A spin glass with unequal bonds on the square bilayer, repeating every 18 sites

The infinite square bilayer consists of the integer points (x, y, z) with z = 0 or 1, with metric R² = x² + y² + z². Spins σ = ±1 have H = −Σ J σσ′, with bonds on the pairs at R² = 1. The couplings have periods (3,0,0) and (0,3,0). A cell's sites are a (0,0,0), b (1,0,0), c (2,0,0), d (0,1,0), e (1,1,0), f (2,1,0), g (0,2,0), h (1,2,0), i (2,2,0), j (0,0,1), k (1,0,1), l (2,0,1), m (0,1,1), n (1,1,1), o (2,1,1), p (0,2,1), q (1,2,1), r (2,2,1). Two letters name a bond, which may cross into the next cell. Unless listed, J = 1.

Sample 1: J = −1 on eh, gi, gp, jm, pr; J = −2 on bk, cf, kn; J = 2 on ab, ag, be, ci, cl, dm, fi, fo, hq, ir, jk, no, or; J = −3 on bc, gh, mn; J = 3 on ac, ad, bh, dg, nq, qr.
Sample 2: J = −1 on bc, bk, fi, gh, ir, kl, kq, mp, no, pq, qr; J = −2 on ac, aj; J = 2 on en, gi, hq, jl; J = −3 on ab, de, fo, lo, or; J = 3 on ad, be, cl, df, dg, dm, eh, gp, pr.
Sample 3: J = −1 on ad, ag, bh, ef, gh, gp, lo, mn; J = −2 on hq, qr; J = 2 on aj, lr, pq; J = −3 on cl; J = 3 on ac, be, bk, de, gi, ir, jm, kn, kq, mo, no, or.
Sample 4: J = −1 on ac, bc, de, fo, gp, hq; J = −2 on bh, dg, ir, lr, mn, no; J = 2 on ef, gi, jk, jp, mo, qr; J = −3 on ad, jl, mp, nq, pr; J = 3 on aj, eh, gh, jm, kl.

Bound each sample's ground-state energy per cell, E₀, over all configurations of the infinite lattice.

Per cell, E = −S + 2W, where S is the sum of the strengths |J|, and W is that sum over the broken (positive) terms. A loop with a negative product of J is frustrated: it must break a bond. If such loops are weighted so that those through each term add to at most its strength, their total weight is at most W. Those tried here repeat no letter, and loops must close in the infinite lattice.

Sample 1 has S = 79. Its shortest candidates have 4 terms (abhg, abkj, acfd, acig, admj, agpj, bcih, bhqk, cfol, denm, dfig, dgpm, efih, ehqn, girp, jknm, jlom, jlrp, klon, mnqp, morp), and the best weights give W ≥ 11. Breaking df, en, hi, jm, kq, lo, mp in every cell and ab, ag, aj, gi, lr, pr in 1/2 of the cells would pay for these, but gives adebhg only 1/2 of a break. Allowing up to 6 terms (119 candidates) gives 13.
The certificate puts weight 1 on abhg, abkj, acfd, acig, bhqk, bcih, denm, jknm, jlrp, klon, mnqp, acfomd, eforqh. So E₀ ≥ −79 + 2·13 = −53.
Setting σ = +1 only on a, b, d, e, g, m, and reversing all spins with each step of (3,0,0), breaks aj, bh, cf, ef, en, gi, jl, kn, mp, so W = 13 and E₀ = −53. The shortest loops proved 85% of W. A ground state can break terms with spare strength only at zero density, and here these are ad, bc, be, cl, dg, fi, gh, gp, ir, no, nq, or, qr.

Sample 2 has S = 79. Its shortest candidates have 4 terms (abkj, acfd, acig, admj, agpj, bcfe, bcih, bclk, benk, cirl, denm, dfig, dfom, dgpm, efih, girp, jlom, klon, klrq, norq), and the best weights give W ≥ 11. Breaking cf, ci, fi, ir in every cell, bk, jp, mn, mo, mp, qr in 2/3 of the cells and aj, dm, jm, kl, kn, no in 1/3 of the cells would pay for these, but gives adfolj only 1/3 of a break. Allowing up to 6 terms (120 candidates) gives 12.
The certificate puts weight 1 on agpj, abkj, acfd, bcih, dgpm, denm, dfig, girp, jlom, klon, aclofd, eforqh. So E₀ ≥ −79 + 2·12 = −55.
Setting σ = +1 only on a, d, g, j, k, m, o, p, and reversing all spins with each step of (3,0,0), breaks ac, aj, bc, fi, ir, kn, mn, mo, mp, qr, so W = 12 and E₀ = −55. The shortest loops proved 92% of W. Strength is spare on ab, ad, be, cl, de, dg, dm, eh, en, fo, gh, hq, jl, kq, lr, nq, or, pq, pr.

Sample 3 has S = 76. Its shortest candidates have 4 terms (abed, abhg, acfd, acig, aclj, admj, bcfe, bcih, bclk, cirl, dehg, denm, dgpm, efih, efon, ehqn, ghqp, girp, jknm, jlom, klon, klrq, mnqp, norq), and the best weights give W ≥ 9. Breaking ad, ci, ef, gh, gp, jl, kl, mn, nq in every cell would pay for these, but gives agdmpj no break. Allowing up to 6 terms (116 candidates) gives 10.
The certificate puts weight 1 on abhg, acfd, aclj, bclk, cirl, dgpm, efih, jknm, norq, jmolrp. So E₀ ≥ −76 + 2·10 = −56.
Setting σ = +1 only on l, p, q, and reversing all spins with each step of (0,3,0), breaks ad, ci, ef, gh, jl, kl, mn, mp, nq, pr, so W = 10 and E₀ = −56. The shortest loops proved 90% of W. Strength is spare on ac, aj, be, bk, de, en, fo, gi, hq, ir, jm, kn, kq, mo, no, or, pq, qr.

Sample 4 has S = 77. Its shortest candidates have 4 terms (abhg, acig, admj, agpj, bcfe, bclk, cfol, dfig, dfom, dgpm, girp, jknm, jlom, jlrp, klon, klrq, mnqp), and the best weights give W ≥ 10. Breaking ag, bc, dm, fi, gp, kn, lo, lr, pq in every cell would pay for these, but gives adenmj no break. Allowing up to 6 terms (111 candidates) gives 11.
The certificate puts weight 2 on jlrp; 1 on admj, abhg, bcfe, dfig, girp, jknm, jlom, mnqp, bhiclk. So E₀ ≥ −77 + 2·11 = −55.
Setting σ = −1 only on d, o, p, q, r, and reversing all spins with each step of (3,0,0) or (0,3,0), breaks ag, bc, ci, dm, gi, lo, lr, mn, so W = 11 and E₀ = −55. The shortest loops proved 91% of W. Strength is spare on ac, ad, aj, de, dg, ef, eh, en, fo, gh, hq, ir, jk, kl, kq, mo, mp, no, nq, or, qr.

All this took 3 s.